Ising model on the fcc lattice, with J₁, J₂, J₃, W₁, W₂ and h

The infinite fcc lattice consists of the integer points (x, y, z) with x + y + z even, with metric R² = x² + y² + z². Each site has a spin σ = ±1, and H = Σ J σᵢσⱼ + Σ W σᵢσⱼσₖ − Σ h σᵢ, counting each pair once, with couplings labelled by symmetry class. W₁ acts on every image of the equilateral triangle (0,0,0), (1,1,0), (1,0,1) (8 per site). W₂ acts on every image of the right triangle (0,0,0), (2,0,0), (1,1,0) (12 per site).

class | R² | example | pairs per site
1 | 2 | (0,0,0) to (1,1,0) | 6
2 | 4 | (0,0,0) to (2,0,0) | 3
3 | 6 | (0,0,0) to (2,1,1) | 12

Bound the ground-state energy per site, E₀, for (J₁, J₂, J₃, W₁, W₂, h) = (3, −1, 2, 1, −1, 4), (3, −1, 1, 1, 1, 83) and (4, 2, 1, −2, 1, 20).

With spatial averages M = ⟨σ⟩, C = ⟨σᵢσⱼ⟩ and T = ⟨σᵢσⱼσₖ⟩, the energy per site is E = 6J₁C₁ + 3J₂C₂ + 12J₃C₃ + 8W₁T₁ + 12W₂T₂ − hM. An inequality that holds in every state of a small cluster can be averaged over all the cluster's symmetry images. That makes it a linear constraint on these moments in any configuration, periodic or not. Below, a, b, c, … are the values on a cluster's sites, in order, and brackets give the classes of their pairs. Each step adds a constraint that the last optimum violates, and minimizes E again. The steps were picked from a wider search, with the final certificate known.

For (3, −1, 2, 1, −1, 4), E = −4M + 18C₁ − 3C₂ + 24C₃ + 8T₁ − 12T₂. Term by term, E ≥ −69 at the moments (M, C₁, C₂, C₃, T₁, T₂) = (1, −1, 1, −1, −1, 1).
On the pair a (0,0,0), b (2,1,1) [in class 3], L₁ = ⟨(1−a)(1−b)⟩ = 1 − 2M + C₃ ≥ 0. It was −2 at the last optimum; now linear programming gives E ≥ −65 at (0, −1, 1, −1, −1, 1).
On the equilateral triangle a (1,2,−1), b (0,0,0), c (2,1,1) [all pairs in class 3], ⟨(a+b+c)²⟩ = 3 + 6C₃ ≥ 1, as the sum is odd, so L₂ = 1 + 3C₃ ≥ 0. It was −2; now E ≥ −151/3 at (1/3, −1, 1, −1/3, −1, 1).
On (0,0,0), (1,1,0), (1,0,1) [all pairs in class 1], (a+b+c)² ≥ 1 gives L₃ = 1 + 3C₁ ≥ 0. It was −2; now E ≥ −115/3 at (1/3, −1/3, 1, −1/3, −1, 1).
On the regular tetrahedron a (0,0,0), b (1,1,0), c (1,0,1), d (0,1,1), add these lines, whose means follow the arrows:
  a + b + c + d → 4M
  2(ab + ac + ad + bc + bd + cd) → 12C₁
  3(abc + abd + acd + bcd) → 12T₁
Over 2⁴ states the least sum is −4, so L₄ = 1 + M + 3C₁ + 3T₁ ≥ 0. It was −8/3; now E ≥ −281/9 at (1/3, −1/3, 1, −1/3, −1/9, 1).
On the tetrahedron a (0,−1,−1), b (2,0,0), c (1,1,0), d (1,0,1), add:
  −(b + c + d) − 2a → −5M
  bc + bd + cd → 3C₁
  2(ab + ac + ad) → 6C₃
  bcd → T₁
Over 2⁴ states the least sum is −3, so L₅ = 3 − 5M + 3C₁ + 6C₃ + T₁ ≥ 0. It was −16/9; now E ≥ −29 at (0, −1/3, 1, −1/3, 0, 1).
On a (1,−1,0), b (0,0,0), c (2,0,0), d (1,1,0), e (1,0,1), add:
  4e + a + b + c + d → 8M
  2(ae + be + ce + de) + ab + ac + bd + cd → 12C₁
  −2(ad + bc) → −4C₂
  −(abe + ace + bde + cde) → −4T₁
  −3(abc + abd + acd + bcd) − 4(ade + bce) → −20T₂
Over 2⁵ states the least sum is −8, so L₆ = 2 + 2M + 3C₁ − C₂ − T₁ − 5T₂ ≥ 0. It was −5; now E ≥ −311/15 at (1/3, 5/9, 1, −1/3, −1, 13/15).
On the rhombus a (0,0,0), b (1,1,0), c (−1,0,1), d (0,1,1), add:
  bc → C₃
  abd + acd → 2T₁
Over 2⁴ states the least sum is −1, so L₇ = 1 + C₃ + 2T₁ ≥ 0. It was −4/3; now E ≥ −821/45 at (1/9, −1/27, 1, −1/3, −1/3, 13/45).
On a (0,−1,−1), b (0,0,0), c (2,0,0), d (1,1,0), e (1,0,1), add:
  b − 2(a + c) → −3M
  cd + ce + de − 2ab → C₁
  −2bc → −2C₂
  4ac + 2(ad + ae) → 8C₃
  bde → T₁
  −(bcd + bce) → −2T₂
Over 2⁵ states the least sum is −5, so L₈ = 5 − 3M + C₁ − 2C₂ + 8C₃ + T₁ − 2T₂ ≥ 0. It was −128/135; now E ≥ −161/9 at (1/9, −1/27, 11/27, −1/3, −1/3, 11/27).
The certificate is E + 161/9 = (26/9)L₂ + (43/24)L₄ + (11/6)L₅ + (9/4)L₆ + (4/3)L₇ + (3/8)L₈, in which no term is negative. From above, a search of periodic cells suggests σ = −1 only at (0,0,0), (0,2,0), (1,0,1), (1,2,1), with periods (2,0,0), (1,3,0), (1,0,3) (9-site cell). Per cell 28 of 54, 8 of 27 and 72 of 108 pairs are antiparallel, which matches the optimum, so E₀ = −161/9.
Relative to the ordering energy (a uniformly random configuration’s energy minus this one’s), 161/9, the gap went 286%, 263%, 181%, 114%, 75%, 62%, 16%, 2.0%, 0, and dropping one constraint reopens it to 32% (L₂), 11% (L₄), 15% (L₅), 45% (L₆), 7.2% (L₇) or 2.0% (L₈). As M = 1/9 + (7/18)L₂ + (1/6)L₄ − (1/6)L₅ − (1/6)L₇, any configuration within ε of E₀ has 1/9 − (1/8)ε ≤ M ≤ 1/9 + (7/52)ε.

For (3, −1, 1, 1, 1, 83), E = −83M + 18C₁ − 3C₂ + 12C₃ + 8T₁ + 12T₂. With L₁ to L₈, E ≥ −284/3 at (1, −1/3, 1, 1, −1/3, −1).
On (0,0,0), (1,1,0) [in class 1], L₉ = ⟨(1−a)(1−b)⟩ = 1 − 2M + C₁ ≥ 0. It was −4/3; now E ≥ −76 at (1, 1, 1, 1, −1, −1).
On (0,0,0), (1,1,0), (1,0,1), add:
  −(a + b + c) → −3M
  −(ab + ac + bc) → −3C₁
  3abc → 3T₁
Over 2³ states the least sum is −3, so L₁₀ = 1 − M − C₁ + T₁ ≥ 0. It was −2; now E ≥ −121/2 at (1/2, 0, 1, 0, −1/2, −1).
On (0,0,0), (2,0,0), (1,1,0) [ab in class 2; abc in T₂], ⟨(1−a)(1+b)(1−c) + (1+a)(1−b)(1−c)⟩ = 2 − 2M − 2C₂ + 2T₂, so L₁₁ = 1 − M − C₂ + T₂ ≥ 0. It was −3/2; now E ≥ −56 at (1/2, 0, −1/2, 0, −1/2, −1).
On (0,0,0), (2,0,0) [in class 2], L₁₂ = ⟨(1−a)(1−b)⟩ = 1 − 2M + C₂ ≥ 0. It was −1/2; now E ≥ −103/2 at (1/2, 0, 0, 0, −1/2, −1/2).
On a (1,−1,0), b (0,0,0), c (2,0,0), d (1,1,0), e (1,0,1) [ab, ac, ae, bd, be, cd, ce, de in class 1; ad, bc in 2], ⟨(a+b+c+d+e−2)²⟩ = 9 − 20M + 16C₁ + 4C₂ ≥ 1, so L₁₃ = 2 − 5M + 4C₁ + C₂ ≥ 0. It was −1/2; now E ≥ −242/5 at (3/5, 1/5, 1/5, 1/5, −1/5, −1/5).
On a (1,0,−1), b (1,−1,0), c (0,0,0), d (2,0,0), e (1,1,0), f (0,−1,1), g (1,0,1), k (0,1,1), add:
  −2c − 4g − 7(b + e) − 8(a + d) − 11(f + k) → −58M
  −(ab + ae + bc + ce + cf + ck + fg + gk) → −8C₁
  −2ag − 4cd → −6C₂
  4(af + ak + bk + df + dk + ef) → 24C₃
  2(bcf + bfg + cek + egk) + abc + ace + cfg + cgk → 12T₁
  2(abe + abg + acd + adg + aeg + bcd + bde + cde + cdg + cfk + fgk) → 22T₂
Over 2⁸ states the least sum is −30, so L₁₄ = 15 − 29M − 4C₁ − 3C₂ + 12C₃ + 6T₁ + 11T₂ ≥ 0. It was −24/5; now E ≥ −175/4 at (3/4, 1/2, 1/2, 1/2, 1/4, 1/4).
The certificate is E + 175/4 = (3/8)L₁ + (385/16)L₉ + (35/16)L₁₀ + (43/32)L₁₁ + (5/4)L₁₂ + (31/32)L₁₄. Take σ = −1 only at (0,0,0), with periods (2,2,0), (2,0,2), (0,2,2) (8-site cell). Per cell 12 of 48, 6 of 24 and 24 of 96 pairs are antiparallel, which matches the optimum, so E₀ = −175/4.
Relative to the ordering energy, 175/4, the gap went 116%, 74%, 38%, 28%, 18%, 11%, 0, and dropping one constraint reopens it to 0.57% (L₁), 12% (L₉), 7.6% (L₁₀), 2.2% (L₁₁), 3.5% (L₁₂) or 11% (L₁₄). The simpler choice of σ = −1 only where 3x + 5y − z ≡ 0 mod 12 (6-site cell) has moments (2/3, 1/3, 1/3, 5/9, 0, 0), so the certificate's nonzero term is L₁ = 2/9, and it lies (3/8)·(2/9) = 1/12 above the lower bound.

For (4, 2, 1, −2, 1, 20), E = −20M + 24C₁ + 6C₂ + 12C₃ − 16T₁ + 12T₂. With L₁ to L₁₄, E ≥ −134/3 at (−1/15, −1/3, −1, −1/3, 1, −1).
On (0,0,0), (2,0,0), (1,2,1) [ab in 2; ac, bc in 3], (a+b+c)² ≥ 1 gives L₁₅ = 1 + C₂ + 2C₃ ≥ 0. It was −2/3; now E ≥ −130/3 at (1/15, −1/3, −1/3, −1/3, 1, −1).
On (0,0,0), (1,1,0), (1,0,1) [all pairs in class 1; abc in T₁], L₁₆ = ⟨(1−a)(1−b)(1−c)⟩ = 1 − 3M + 3C₁ − T₁ ≥ 0. It was −6/5; now E ≥ −106/3 at (−1/3, −1/3, −1, 0, 1, −1).
On a (1,0,−1), b (0,1,−1), c (2,1,−1), d (0,0,0), e (2,0,0), f (1,1,0), g (0,2,0), k (2,2,0), l (0,1,1), m (2,1,1), o (1,2,1), add:
  −3(b + c + d + e + g + k + l + m) − 4(a + o) − 8f → −40M
  4(af + fo) + 2(bd + ce + gl + km) + ab + ac + ad + ae + bf + cf + df + ef + fg + fk + fl + fm + go + ko + lo + mo → 32C₁
  −2(bl + cm + dg + ek) → −8C₂
  −(abf + acf + adf + aef + fgo + fko + flo + fmo) − 2(abd + ace + glo + kmo) → −16T₁
  2(abc + ade + bcf + bdg + bdl + bfl + bgl + cek + cem + cfm + ckm + def + dfg + dgl + efk + ekm + fgk + flm + gko + lmo) → 40T₂
Over 2¹¹ states the least sum is −24, so L₁₇ = 3 − 5M + 4C₁ − C₂ − 2T₁ + 5T₂ ≥ 0. It was −8/3; now E ≥ −434/15 at (−1/3, −1/3, −1, 0, 1, −7/15).
On a (1,0,−1), b (0,1,−1), c (2,1,−1), d (1,2,−1), e (0,0,0), f (2,0,0), g (1,1,0), k (0,2,0), l (2,2,0), m (1,0,1), o (0,1,1), p (2,1,1), r (1,2,1), add:
  −2(a + b + c + d + e + f + k + l + m + o + p + r) → −24M
  2(ab + ac + ae + af + bd + be + bk + cd + cf + cl + dk + dl + em + eo + fm + fp + ko + kr + lp + lr + mo + mp + or + pr) → 48C₁
  2(ad + am + bc + bo + cp + dr + ef + ek + fl + kl + mr + op) → 24C₂
  −2(abe + abg + acf + acg + aeg + afg + bdg + bdk + beg + bgk + cdg + cdl + cfg + cgl + dgk + dgl + egm + ego + emo + fgm + fgp + fmp + gko + gkr + glp + glr + gmo + gmp + gor + gpr + kor + lpr) → −64T₁
  3(abc + abd + acd + aef + aem + afm + bcd + bek + beo + bko + cfl + cfp + clp + dkl + dkr + dlr + efm + eko + flp + klr + mop + mor + mpr + opr) → 72T₂
Over 2¹³ states the least sum is −40, so L₁₈ = 5 − 3M + 6C₁ + 3C₂ − 8T₁ + 9T₂ ≥ 0. It was −56/5; now E ≥ −50/3 at (1/3, 1/9, −1/3, −1/3, 1/3, −1/9).
On a cluster of 13 sites, optimized weights (not listed), checked on all 2¹³ states, give L₁₉ = 4 − 7M + 9C₁ + 3C₂ + 6C₃ − 6T₁ + 3T₂ ≥ 0. It was −8/3; now E ≥ −12 at (1/2, 1/3, 0, 0, 1/2, −1/6).
The certificate is E + 12 = (1/2)L₁₆ + (3/4)L₁₇ + (1/4)L₁₈ + 2L₁₉. Take σ = −1 only at (0,0,0), (2,0,0), (3,1,0), (1,0,1), (1,1,2), (1,0,3), with periods (2,2,2), (2,−2,2), (−2,2,2) (16-site cell). Per cell 48 of 96, 24 of 48 and 96 of 192 pairs are antiparallel, and the moments are (1/4, 0, 0, 0, 1/4, −1/4), so E₀ = −12.
Relative to the ordering energy, 12, the gap went 272%, 261%, 194%, 141%, 39%, 0, and dropping one constraint reopens it to 5.8% (L₁₆), 10% (L₁₇), 23% (L₁₈) or 39% (L₁₉). The simpler choice of σ = −1 only where z ≡ 0 mod 3 (3-site cell) has moments (1/3, 1/9, 5/9, −1/3, 1/3, −1/9), so the certificate's nonzero term is L₁₈ = 8/3, and it lies (1/4)·(8/3) = 2/3 above the lower bound.

The searches whose results were kept took 7 s.